30 bosons in a tilted double well with attraction: bounds from sums of squares

30 bosons share two modes, with hopping 20, energy offset 15 and on-site interaction U = −1. S_z is half the population difference, and a constant is dropped. On the 31 states of S = 15, with [S_x, S_y] = iS_z,
H = −S_z² − 40 S_x + 15 S_z.
Bound the lowest eigenvalue E.

Bounds are rounded outwards (lower ones down, upper ones up). Gaps and percentages come from the printed numbers, unless stated otherwise.

A coherent state along the unit vector n has ⟨S_x²⟩ = 217.5 n_x² + 7.5, so ⟨H⟩ = −217.5 n_z² − 600 n_x + 225 n_z − 7.5. At n = (√0.585264, 0, −0.644), E ≤ −701.620. At the unrounded minimum the curvatures of ⟨H⟩/S are 35.32 and 52.29, so harmonic fluctuations would lower its −701.6204 by (√52.29 − √35.32)²/4, to −702.0352 (uncertified). With m the projection on the unrounded best n, the states m = 14 and 13 lie 43.8 and 87.4 above m = 15, and |⟨15|H|13⟩| ≈ 6.10. Mixing m ≥ 13 gives E ≤ −702.0461, m ≥ 11 gives E ≤ −702.0564 and m ≥ 7 gives E ≤ −702.0568.

Berezin–Lieb. H is an integral over coherent-state projectors, which resolve the identity, of a function found by S_x → 16 n_x and S_x² → 16·16.5 n_x² − 8. So E is at least that function's minimum on the sphere. The function is −264 n_z² − 640 n_x + 240 n_z + 8. Adding 438.24 (n² − 1) and completing squares, E ≥ 8 − 438.24 − 320²/438.24 − 120²/174.24 ≥ −746.547.

Real squares. Adding 1.73 times the Casimir S_x² + S_y² + S_z² = 240 gives H + 415.2 = 1.73 S_x² + 1.73 S_y² + 0.73 S_z² − 40 S_x + 15 S_z. Completing each square, E ≥ −415.2 − 20²/1.73 − 7.5²/0.73 ≥ −723.469. Equality would need the sharp values S_x ≈ 11.6, S_y = 0 and S_z ≈ −10.3, against ΔS_y ΔS_z ≥ |⟨S_x⟩|/2 ≈ 5.8.

Complex squares are positive too, and bring in the commutators:
A = 1.7099 S_x − 1.355 iS_y − 19.664, A†A = 2.92375801 S_x² + 1.836025 S_y² − 67.2469472 S_x + 2.3169145 S_z + 386.672896,
B = 0.7099 S_z − 0.672 iS_y + 6.8225, B†B = 0.451584 S_y² + 0.50395801 S_z² − 0.4770528 S_x + 9.6865855 S_z + 46.54650625.
With 1.7099 times the Casimir,
H + 410.376 = 1.7099 S_x² + 1.7099 S_y² + 0.7099 S_z² − 40 S_x + 15 S_z = A†A/1.7099 + B†B/0.7099 + r S_y² − 19.664²/1.7099 − 6.8225²/0.7099,
where r = 1.7099 − 1.355²/1.7099 − 0.672²/0.7099 ≈ 1.5×10⁻⁵ > 0. So E ≥ −410.376 − 19.664²/1.7099 − 6.8225²/0.7099 ≥ −702.082.

Diagonalization gives E ≤ −702.056876, which is about 0.436 below the best coherent state's −701.6204. Gaps are shares of that 0.436. The ground state's unrounded moments give ⟨A†A/1.7099⟩ ≈ 0.011, ⟨B†B/0.7099⟩ ≈ 0.014 and ⟨r S_y²⟩ ≈ 9.2×10⁻⁵. The harmonic estimate is too high by 5.0%. The best sums of squares of polynomials of degree d in the spin give these bounds, beside the (uncertified) moments of their dual solutions. Each row has its own certificate, which isn't printed, so d = 1 can beat the rounded squares above.
d | operators | E ≥ | gap | ⟨S_x²⟩ | ⟨S_y²⟩ | ⟨S_z²⟩ | ⟨S_x⟩ | ⟨S_z⟩ | time
1 | 4 | −702.081318 | 5.6% | 136.08 | 6.07 | 97.86 | 11.50 | −9.61 | 20 ms
2 | 9 | −702.056877 | 0.00023% | 135.99 | 6.14 | 97.87 | 11.50 | −9.62 | 50 ms
exact | – | −702.056877 | – | 135.99 | 6.14 | 97.87 | 11.50 | −9.62 | –

For other spins, with the linear terms multiplied by S/15, the energy, that scale and each method's gap are below. The row S = 15 uses the figures above, and the others unrounded ones.
S | E ≤ | scale | Berezin–Lieb | real squares | d = 1 | d = 2
7/2 | −39.127 | 0.112 | 9694% | 4244% | 31% | ≤0.01%
15/2 | −176.741 | 0.227 | 9954% | 4655% | 12% | ≤0.01%
15 | −702.056 | 0.436 | 10204% | 4911% | 5.6% | 0.00023%
30 | −2798.610 | 0.855 | 10338% | 5047% | 2.7% | ≤0.01%
60 | −11175.414 | 1.69 | 10418% | 5123% | 1.3% | ≤0.01%